6 to 79 nucleons held together by a nuclear force without exchange

N identical fermions move in the three-dimensional continuum at zero total momentum, with H = Σpᵢ²/2m + Σv(rᵢⱼ) over all pairs and v(r) = −57 exp(−0.7r)/r. Units are MeV and fm, with ħ²/m = 41.47. They have four spin–isospin states. Bound the bottom E of the spectrum when these hold 2 + 2 + 1 + 1, 5 + 5 + 5 + 5, 8 + 8 + 7 + 7 or 20 + 20 + 20 + 19 particles.

Bounds are rounded outwards (lower ones down, upper ones up), with each boson energy in the summary rounded up. Gaps come from the printed numbers.

Pairs. At zero total momentum H is the sum over pairs of ap² + v with a = 82.94/N (Hall–Post), so an even pair is above that operator's lowest even level, and an odd pair above its lowest odd one (0 if there is none). Even pairs outnumber odd ones by at most Σ(column − row) over the Young diagram whose columns are the spin populations.
Stars. H is also half the sum, over each choice of a central particle, of the others moving independently around it in ap² + v with a = 41.47/(N − 1) (Lévy-Leblond). They must fill its levels by Pauli's rule. Let Fₙ be the sum of the lowest n states; labels such as 1p count the levels within a partial wave. A spin state with n particles then contributes [(N − n)Fₙ + nFₙ₋₁]/2.
Upper bounds come from determinants of oscillator orbitals, the lowest being exp(−r²/2s), filled in the order x, y, z, xx, xy, xz, yy, …. With Q quanta, their internal kinetic energy is 41.47(Q + (3/2)(N − 1))/2s, and their potential energy is a sum of Talmi integrals Iₖ, the means of v in the densities r²ᵏ exp(−r²/2s). As v is concave in r², any tangent α + λr² lies above it, and that solvable problem bounds E from the same side (envelope theory).

N = 2 + 2 + 1 + 1. At a ≈ 13.82 the even and odd levels are at least −27.40 and 0. The diagram gives 5, so at least 5 of the 15 pairs are odd, and E ≥ 10 × (−27.40) + 5 × 0 ≥ −274.0. At a = 8.294 the lowest states are at or above −63.48 (1s) and −2.21 (2s), so E ≥ 4 F₂ + 7 F₁ = 4 × (−65.69) + 7 × (−63.48) ≥ −707.2. The determinant has Q = 2 and ⟨H⟩ = 196.9825/s + (39/4)I₀ + (9/2)I₁ + (3/4)I₂. At s = 0.695, I₀, I₁, … ≈ −28.085, −13.088, −7.9813, so ⟨H⟩ ≈ 283.43 − 338.71 and E ≤ −55.2.

N = 5 + 5 + 5 + 5. At a = 4.147 the even and odd levels are at least −158.9 and −17.8. The diagram gives −10, so at least 100 of the 190 pairs are odd, and E ≥ 90 × (−158.9) + 100 × (−17.8) ≥ −16081. At a ≈ 2.183 the lowest states are at or above −333.8 (1s), −58.9 (2s) and −58.1 (1p ×3), so E ≥ 30 F₅ + 10 F₄ = 30 × (−567.0) + 10 × (−508.9) ≥ −22099. The determinant has Q = 20 and ⟨H⟩ = (402259/400)/s + (2067/32)I₀ + (639/8)I₁ + (421/16)I₂ + (75/8)I₃ + (315/32)I₄. At s = 0.115, I₀, I₁, … ≈ −100.77, −57.961, −41.490, −32.412, −26.563, so ⟨H⟩ ≈ 8745 − 12796 and E ≤ −4051. The tangent at r = 1.19 has α ≈ −39.909 and λ ≈ 13.477, so E ≤ 190α + 48.5√(1658.8λ) ≤ −331.

N = 8 + 8 + 7 + 7. At a ≈ 2.765 the even and odd levels are at least −255.9 and −39.7. The diagram gives −55, so at least 245 of the 435 pairs are odd, and E ≥ 190 × (−255.9) + 245 × (−39.7) ≥ −58348. At a = 1.43 the lowest states are at or above −529.2 (1s), −106.1 (2s), −105.4 (1p ×3), −31.4 (3s) and −30.9 (2p ×3), so E ≥ 22 F₈ + 31 F₇ + 7 F₆ = 22 × (−1044.7) + 31 × (−1013.8) + 7 × (−982.9) ≥ −61292. The determinant has Q = 40 and ⟨H⟩ = (692549/400)/s + (7445/64)I₀ + (2841/16)I₁ + (1179/32)I₂ + (1093/16)I₃ + (2301/64)I₄. At s = 0.0716, I₀, I₁, … ≈ −135.39, −80.320, −58.855, −46.884, −39.087, so ⟨H⟩ ≈ 24181 − 36788 and E ≤ −12607. The tangent at r = 0.935 has α ≈ −57.892 and λ ≈ 29.980, so E ≤ 435α + 83.5√(2488.2λ) ≤ −2377.

N = 20 + 20 + 20 + 19. At a ≈ 1.050 the even and odd levels are at least −734.6 and −156.0. The diagram gives −624, so on average at least 1852.5 of the 3081 pairs are odd, and E ≥ 1228.5 × (−734.6) + 1852.5 × (−156.0) ≥ −1191447. At a ≈ 0.5317 the lowest states are at or above −1488.3 (1s), −343.6 (2s), −343.4 (1p ×3), −133.2 (3s), −133.0 (2p ×3), −132.5 (1d ×5), −61.3 (4s), −61.1 (3p ×3) and −60.6 (2d ×5), so E ≥ 88.5 F₂₀ + 60 F₁₉ + 9.5 F₁₈ = 88.5 × (−4422.6) + 60 × (−4362.0) + 9.5 × (−4301.4) ≥ −693984. The determinant has Q = 177 and ⟨H⟩ = 6096.09/s + ⟨V⟩. At s = 0.022, ⟨H⟩ ≈ 277095.0 − 459017.8 and E ≤ −181922. The tangent at r = 0.556 has α ≈ −117.7172 and λ ≈ 156.0838, so E ≤ 3081α + 294√(6552.26λ) ≤ −65368.

Summary. The first bound puts every pair in the even level. The gap is between the best lower bound and the upper one, relative to the size of the lower bound.
N | no Pauli rule | parity | stars | upper bound | gap
2 + 2 + 1 + 1 | −411.0 | −274.0 | −707.2 | −55.2 | 80% (parity)
5 + 5 + 5 + 5 | −30191 | −16081 | −22099 | −4051 | 75% (parity)
8 + 8 + 7 + 7 | −111317 | −58348 | −61292 | −12607 | 78% (parity)
20 + 20 + 20 + 19 | −2263303 | −1191447 | −693984 | −181922 | 74% (stars)
Subtracting the energy of a Gaussian state of as many bosons proves that antisymmetry costs at least −274.0 + 280.2 = 6.2 for N = 6, −16081 + 24555 = 8474 for N = 20, −58348 + 91976 = 33628 for N = 30 and −693984 + 1902724 = 1208740 for N = 79.